Weighted cluster bounds for the t–J–V model on the anisotropic triangular lattice at n = 2/3

Spin-½ electrons move on an infinite two-dimensional lattice, and the operators c are projected so that no site is doubly occupied. The bond vectors, in the lattice basis, are of two types:
  α (sides): (1,0), (0,1), with t = 1, V = 3, J = 1
  β (one diagonal): (1,1), with t = 0.7, V = 2.1, J = 0.49
Each site has six bonds.

  H = Σ_bonds [−t T_ij + V n_i n_j + J(S_i·S_j − (1/4) n_i n_j)],

with T_ij = Σ_σ (c†_iσ c_jσ + h.c.), n_i = n_i↑ + n_i↓ and S_i the spin at i. There are n = 2/3 electrons per site, and e is the ground-state energy per site. How well do clusters of 2 to 10 sites bound e from below?

Bounds are rounded outwards (lower ones down, upper ones up), and levels are rounded down unless marked “about”; a tiny safety margin can shift even round values. Unless stated otherwise, gaps and percentages come from the printed numbers.

Single bonds. Sharing each site's terms equally among its bonds writes H − μ Σ n_i, with μ = 14, as a sum of two-site operators h.
  α, 2 per cell: h = −T_12 + S_1·S_2 + 2.75 n_1 n_2 − (7/3)(n_1 + n_2). With N = 0 to 2 electrons the lowest levels are 0, −10/3 and −8/3.
  β, 1 per cell: h = −0.7 T_12 + 0.49 S_1·S_2 + 1.9775 n_1 n_2 − (7/3)(n_1 + n_2). The levels are 0, −91/30 and −3.0567.
A cell has ⟨Σ n_i⟩ = 2/3, so e ≥ 2 × (−3.3334) − 3.0567 + 14 × 2/3 ≥ −0.3902.

Upper bounds come from trial states. Uncorrelated sites, filled at random, have energy 997/300. A Fermi sea with one fixed spin direction on each site in a tripled cell (hardly any net spin, densities that differ by up to 0.92 on equivalent sites) gives e ≤ 2.1385. Separate strips holding 5/6 of the bonds, in matrix-product states of bond dimension 120, give e ≤ 1.9888. A gap is the distance from a lower bound to 1.9888, relative to the energy 997/300 − 1.9888 ≈ 1.3345 gained over the uncorrelated sites.

Anderson's clusters. Averaging a ground state over the lattice's symmetries keeps its energy and gives equivalent terms equal means. So if a cluster operator h has the same total coefficient, for each type of term, as one cell of H − μ Σ n_i, then e − (2/3)μ = ⟨h⟩, which is at least the lowest level λ of h over all sectors of particle number and Sᶻ. Each bound has its own best μ, and a cluster's means refer to a mixture of the lowest states of h with the right density. The table gives the lower bound on e when each total is shared equally, and when the shares are optimized. Sites are named by position, so 10 is the site at (1,0).
row | sites | shape | bonds | largest sector | equal weights | optimized | gap | seconds
(a) | 00 01 11 | triangle | 2α 1β | 6 | 0.0323 | 0.0699 | 144% | <0.1
(b) | 00 01 10 11 | two triangles | 4α 1β | 12 | 0.5232 | 0.9291 | 79% | <0.1
(c) | 00 01 02 11 12 | three triangles | 5α 2β | 30 | 0.6981 | 1.2724 | 54% | 0.2
(d) | 00 01 02 10 11 12 | four triangles | 7α 2β | 90 | 0.5039 | 1.2989 | 52% | 0.2
(e) | 00 01 10 11 12 21 | four triangles | 6α 3β | 90 | 0.4432 | 1.4545 | 40% | 0.2
(f) | 00 01 10 11 12 21 22 | six triangles | 8α 4β | 210 | 0.9845 | 1.5729 | 31% | 0.2
(g) | 00 01 02 10 11 12 21 22 | seven triangles | 10α 4β | 560 | 0.9280 | 1.5955 | 29% | 1
(h) | 00 01 02 10 11 12 20 21 22 | eight triangles | 12α 4β | 1680 | 0.8050 | 1.6095 | 28% | 2
(i) | 00 01 02 10 11 12 21 22 23 | eight triangles | 11α 5β | 1680 | 0.8473 | 1.6021 | 29% | 21
(j) | 00 01 02 10 11 12 13 21 22 23 | ten triangles | 13α 6β | 4200 | 1.0817 | 1.6315 | 27% | 11
With equal weights (d), (e), (g), (h) and (i) each lose to some smaller cluster. Optimized, (c) with 5 sites beats every equal-weight row.

Number the sites as listed, from 1. Row (a) has bonds α 12 23, β 13. Its optimized weights, at μ = 5.85, round to
  h = −2(T_12 + T_23)/2 − 0.7 T_13 + 2(S_1·S_2 + S_2·S_3)/2 + 0.49 S_1·S_3 + 5.5(n_1 n_2 + n_2 n_3)/2 + 1.9775 n_1 n_3 − 3.44(n_1 + n_3)/2 − 2.41 n_2.
With 0, 1, 2, … electrons the lowest levels are about 0.00, −3.829, −3.830, 0.75. The proved minimum gives e ≥ −3.8301 + 5.85 × 2/3 = 0.0699.

Row (d) has bonds α 12 14 23 25 36 45 56, β 15 26. Its optimized weights, at μ = 11.75, round to
  h = −0.84(T_12 + T_56)/2 − 0.29(T_14 + T_36)/2 − 0.71(T_23 + T_45)/2 − 0.16 T_25 − 0.7(T_15 + T_26)/2 + 1.07(S_1·S_2 + S_5·S_6)/2 − 0.18(S_1·S_4 + S_3·S_6)/2 + 0.69(S_2·S_3 + S_4·S_5)/2 + 0.42 S_2·S_5 + 0.49(S_1·S_5 + S_2·S_6)/2 + 2.91(n_1 n_2 + n_5 n_6)/2 − 0.22(n_1 n_4 + n_3 n_6)/2 + 0.19(n_2 n_3 + n_4 n_5)/2 + 2.62 n_2 n_5 + 1.9775(n_1 n_5 + n_2 n_6)/2 − 3.76(n_1 + n_6)/2 − 7.92(n_2 + n_5)/2 − 0.07(n_3 + n_4)/2.
The levels are about 0.00, −4.39, −6.38, −6.500, −6.536, −6.520, −5.22. The proved minimum gives e ≥ −6.5360 + 11.75 × 2/3 ≥ 1.2973. A separate certificate, not shown, has less rounded coefficients, and its own minimum over all particle numbers gives 1.2989.

Row (e) has bonds α 12 13 24 34 45 46, β 14 25 36. Its optimized weights, at μ = 11.74, round to
  h = −0.23(T_12 + T_13)/2 − 0.7(T_24 + T_34)/2 − 1.07(T_45 + T_46)/2 − 0.59 T_14 − 0.11(T_25 + T_36)/2 + 0.2(S_1·S_2 + S_1·S_3)/2 + 0.68(S_2·S_4 + S_3·S_4)/2 + 1.12(S_4·S_5 + S_4·S_6)/2 + 0.36 S_1·S_4 + 0.13(S_2·S_5 + S_3·S_6)/2 + 0.9(n_1 n_2 + n_1 n_3)/2 + 2.56(n_2 n_4 + n_3 n_4)/2 + 2.04(n_4 n_5 + n_4 n_6)/2 + 1.3275 n_1 n_4 + 0.65(n_2 n_5 + n_3 n_6)/2 − 1.82 n_1 − 3.07(n_2 + n_3)/2 − 4.84 n_4 − 2.01(n_5 + n_6)/2.
The levels are about 0.00, −5.16, −6.14, −6.369, −6.370, −6.380, −4.97. The proved minimum gives e ≥ −6.3797 + 11.74 × 2/3 ≥ 1.4469. A separate certificate with less rounded coefficients gives 1.4545.

Row (h) has bonds α 12 14 23 25 36 45 47 56 58 69 78 89, β 15 26 48 59. In its certificate, at μ = 11.71, h is the sum over rows of the coefficient times the average of the operators.
operators | equal share | mean at equal shares (uncertified) | optimized coefficient, rounded
T_ij on α bonds, total −2:
  T_12, T_14, T_69, T_89 | 1/3 | 0.20 | −0.24
  T_23, T_36, T_47, T_78 | 1/3 | 0.31 | −0.24
  T_25, T_45, T_56, T_58 | 1/3 | 0.31 | −1.52
T_ij on β bonds, total −0.7:
  T_15, T_59 | 1/2 | 0.32 | −0.67
  T_26, T_48 | 1/2 | 0.83 | −0.03
S_i·S_j on α bonds, total 2:
  S_1·S_2, S_1·S_4, S_6·S_9, S_8·S_9 | 1/3 | −0.14 | 0.05
  S_2·S_3, S_3·S_6, S_4·S_7, S_7·S_8 | 1/3 | −0.27 | 0.14
  S_2·S_5, S_4·S_5, S_5·S_6, S_5·S_8 | 1/3 | −0.01 | 1.81
n_i n_j on α bonds, total 5.5:
  n_1 n_2, n_1 n_4, n_6 n_9, n_8 n_9 | 1/3 | 0.47 | 0.95
  n_2 n_3, n_3 n_6, n_4 n_7, n_7 n_8 | 1/3 | 0.46 | 0.04
  n_2 n_5, n_4 n_5, n_5 n_6, n_5 n_8 | 1/3 | 0.07 | 4.51
S_i·S_j on β bonds, total 0.49:
  S_1·S_5, S_5·S_9 | 1/2 | −0.03 | 0.55
  S_2·S_6, S_4·S_8 | 1/2 | −0.05 | −0.06
n_i n_j on β bonds, total 1.9775:
  n_1 n_5, n_5 n_9 | 1/2 | 0.13 | 1.55
  n_2 n_6, n_4 n_8 | 1/2 | 0.09 | 0.4275
n_i, total −11.71:
  n_1, n_9 | 2/9 | 0.93 | −1.95
  n_2, n_4, n_6, n_8 | 4/9 | 0.52 | −4.91
  n_3, n_7 | 2/9 | 0.94 | −0.05
  n_5 | 1/9 | 0.17 | −4.8
The levels are about 0.00, −5.01, −5.72, −6.00, −6.156, −6.195, −6.199, −6.190, −6.201, −5.08. The proved minimum gives e ≥ −6.2012 + 11.71 × 2/3 ≥ 1.6054. A separate certificate with less rounded coefficients gives 1.6095. Equal weights let ⟨n_3⟩ exceed ⟨n_5⟩ by 0.77, and the optimum brings both to about 0.67.

Reweighting (h) gains 0.8045, or 68% of its gap at equal weights. By the unrounded bounds of separate runs, reweighting only n_i gives 76% of that gain, only n_i n_j gives 60%, only S_i·S_j gives 29% and only T_ij gives 16%. Reweighting all but n_i gives 78%, all but n_i n_j gives 92%, all but S_i·S_j gives 93% and all but T_ij gives 91%.

The gap 0.3793 of (h) splits among the terms of H by the difference of their uncertified means:
term | coefficient per site | mean in the bound | in the best trial state | part of the gap
T_ij on α bonds | −2 | 0.35943 | 0.26834 | 0.182
T_ij on β bonds | −0.7 | 0.32521 | 0.18305 | 0.100
S_i·S_j on α bonds | 2 | −0.12111 | −0.10564 | 0.031
n_i n_j on α bonds | 5.5 | 0.37789 | 0.38302 | 0.028
S_i·S_j on β bonds | 0.49 | −0.10475 | −0.07761 | 0.013
n_i n_j on β bonds | 1.9775 | 0.39002 | 0.40264 | 0.025

Result: 1.6315 ≤ e ≤ 1.9888, a gap of 27%. The lower bound comes from row (j), by a separate certificate that is not shown. The best mean-field energy found, 2.1385, is too high by 0.1497 to 0.5070.